Order of two Bloch levels at k = (1, 0, 0) in a body-centred tetragonal lattice with space group I4₁/amd

A particle in the infinite continuum has H = −∇² + V, with

V = −0.4 C₁
C₁ = cos x cos z − sin y sin z

The coordinates are the phases bᵢ·r of the conventional cell's reciprocal basis, so ∇² = ∂x² + ∂y² + 1.5∂z², with energies in units of ħ²b₁²/2m. Reciprocal vectors G = (h, j, l) have integer entries with h + j + l even, and |G|² = h² + j² + 1.5l².

At Bloch vector k = (1, 0, 0), sector A is even under (x, y, z) → (−x, y, z), (x, −y + π, z) and (−x, −y, −z). Sector B is even under (x, y + π, −z), and odd under (−x, y, z) and (−x, −y, −z). Bound their lowest levels, E_A and E_B, and Δ = E_B − E_A.

Bounds are rounded outwards (lower ones down, upper ones up). Percentages, and bounds on Δ for this V, come from the printed numbers.

Term by term V ≥ −(0.4×2) = −0.8, and subdividing the cell proves V ≥ v = −0.566.

Sector A has symmetrized waves of kinetic energy 1, 1.5, 3.5, …, of which six are needed.

function | kinetic energy t | mean square
f₁ = cos x | 1 | 1/2
f₂ = cos z | 1.5 | 1/2
f₃ = cos x sin y sin z | 3.5 | 1/8
f₄ = cos 2x cos z | 5.5 | 1/4
f₅ = cos x cos 2z | 7 | 1/4
f₆ = sin y sin 2z | 7 | 1/4

C₁f₁ = (1/2) f₂ − f₃ + (1/2) f₄
Vf₁ = −0.2 f₂ + 0.4 f₃ − 0.2 f₄
C₁f₂ = (1/2) f₁ + (1/2) f₅ − (1/2) f₆
Vf₂ = −0.2 f₁ − 0.2 f₅ + 0.2 f₆

So f₁ has energy θ = 1, and squared couplings (after normalization) w₂ = 0.2² = 0.04, w₃ = 0.4²/4 = 0.04 and w₄ = 0.2²/2 = 0.02. Orthogonal to f₁ and f₂, H ≥ t + v ≥ 3.5 − 0.566 = 2.934. So E = 0.906 is a lower bound if the Schur complement of H − E on f₁ and f₂ is nonnegative. Each other function lowers that by at most the product of its couplings over t + v − E, which leaves 1/2 × [[a, b], [b, c]], with
a = 0.094 − 0.04/2.028 − 0.02/4.028 ≥ 0.0693
c = 0.594 − 0.04/5.528 ≥ 0.5867
b = −0.2
As a > 0 and ac ≥ b², E_A ≥ 0.906. From above, f₁ + u f₂ has energy (1 − 0.4 u + 1.5 u²)/(1 + u²), and u = 0.35 gives E_A ≤ 0.930.

Sector B starts at t = 1, 3.5, 5, …, of which seven are needed.

function | t | mean square
g₁ = sin x | 1 | 1/2
g₂ = sin x sin y sin z | 3.5 | 1/8
g₃ = sin x cos 2y | 5 | 1/4
g₄ = sin 2x cos z | 5.5 | 1/4
g₅ = sin x cos 2z | 7 | 1/4
g₆ = sin 2x sin y sin 2z | 11 | 1/8
g₇ = sin x cos 2y cos 2z | 11 | 1/8

C₁g₁ = −g₂ + (1/2) g₄
Vg₁ = 0.4 g₂ − 0.2 g₄
C₁g₂ = −(1/4) g₁ + (1/4) g₃ + (1/4) g₅ + (1/4) g₆ − (1/4) g₇
Vg₂ = 0.1 g₁ − 0.1 g₃ − 0.1 g₅ − 0.1 g₆ + 0.1 g₇

Here θ = 1, and w₂ = 0.4²/4 = 0.04 and w₄ = 0.2²/2 = 0.02. Keeping g₁ and g₂, with E = 0.9789 below 5 − 0.566:
a = 0.0211 − 0.02/3.9551 ≥ 0.01604
c = 0.630275 − 0.005/3.4551 − 0.005/5.4551 − 0.005/9.4551 ≥ 0.62738
b = 0.1
As a > 0 and ac ≥ b², E_B ≥ 0.9789. From above, g₁ + u g₂ has energy (1 + 0.2 u + 0.875 u²)/(1 + 0.25 u²), and u = −0.16 gives E_B ≤ 0.9842.

So far 0.0489 ≤ Δ ≤ 0.0782, which already puts A lower. Now let P project on a sector's n functions of least kinetic energy, listed above or not. Ritz's upper bound ignores the rest. Schur's lower bound keeps the couplings to them, but lowers V to −0.566 among them. Aronszajn's lowers W = V + 0.566 ≥ 0 to WP(PWP)⁻¹PW, and also bounds the second level, which Temple's inequality needs.

sector | n | Ritz (upper) | Schur | Aronszajn | Temple | (upper − best lower)/splitting | time
A | 1 | 1.00 | 0.75 | 0.79 | 0.43 | 307% | 3 ms
A | 3 | 0.9161 | 0.9107 | 0.9108 | 0.8812 | 7.8% | 4 ms
A | 8 | 0.911361 | 0.911337 | 0.911337 | 0.911027 | 0.035% | 4 ms
A | 18 | 0.91133908 | 0.91133863 | 0.91133864 | 0.91132926 | 0.00064% | 5 ms
B | 1 | 1.000 | 0.974 | 0.975 | 0.970 | 37% | 5 ms
B | 3 | 0.9841 | 0.9790 | 0.9790 | 0.9760 | 7.5% | 4 ms
B | 7 | 0.979660 | 0.979636 | 0.979636 | 0.979570 | 0.035% | 4 ms
B | 17 | 0.97963767 | 0.97963765 | 0.97963765 | 0.97963763 | 2.9×10⁻⁵% | 5 ms

Hence 0.06829857 ≤ Δ ≤ 0.06829903, and A is lower. Among all the levels at this k (uncertified), E_A is shared by bands 1 and 2 and E_B is shared by bands 3 and 4.

First-order perturbation theory gives Δ = 0, missing the splitting. Second order gives 1 − 0.04/0.5 − 0.04/2.5 − 0.02/4.5 ≈ 0.899556 for A, which is provably too low, by about 17% of |Δ|. For B it gives 1 − 0.04/2.5 − 0.02/4.5 ≈ 0.979556, which is provably too low, by about 0.12% of |Δ|.

With λV in place of V, the two unrounded second-order sums predict Δ ≈ 0.08 λ².

λ | predicted | certified Δ
−1 | 0.0800 | [0.0682, 0.0683]
0.25 | 0.00500 | [0.00494, 0.00495]
0.5 | 0.0200 | [0.0191, 0.0192]
1 | 0.0800 | [0.0682, 0.0683]
2 | 0.320 | [0.205, 0.206]
4 | 1.28 | [0.493, 0.494]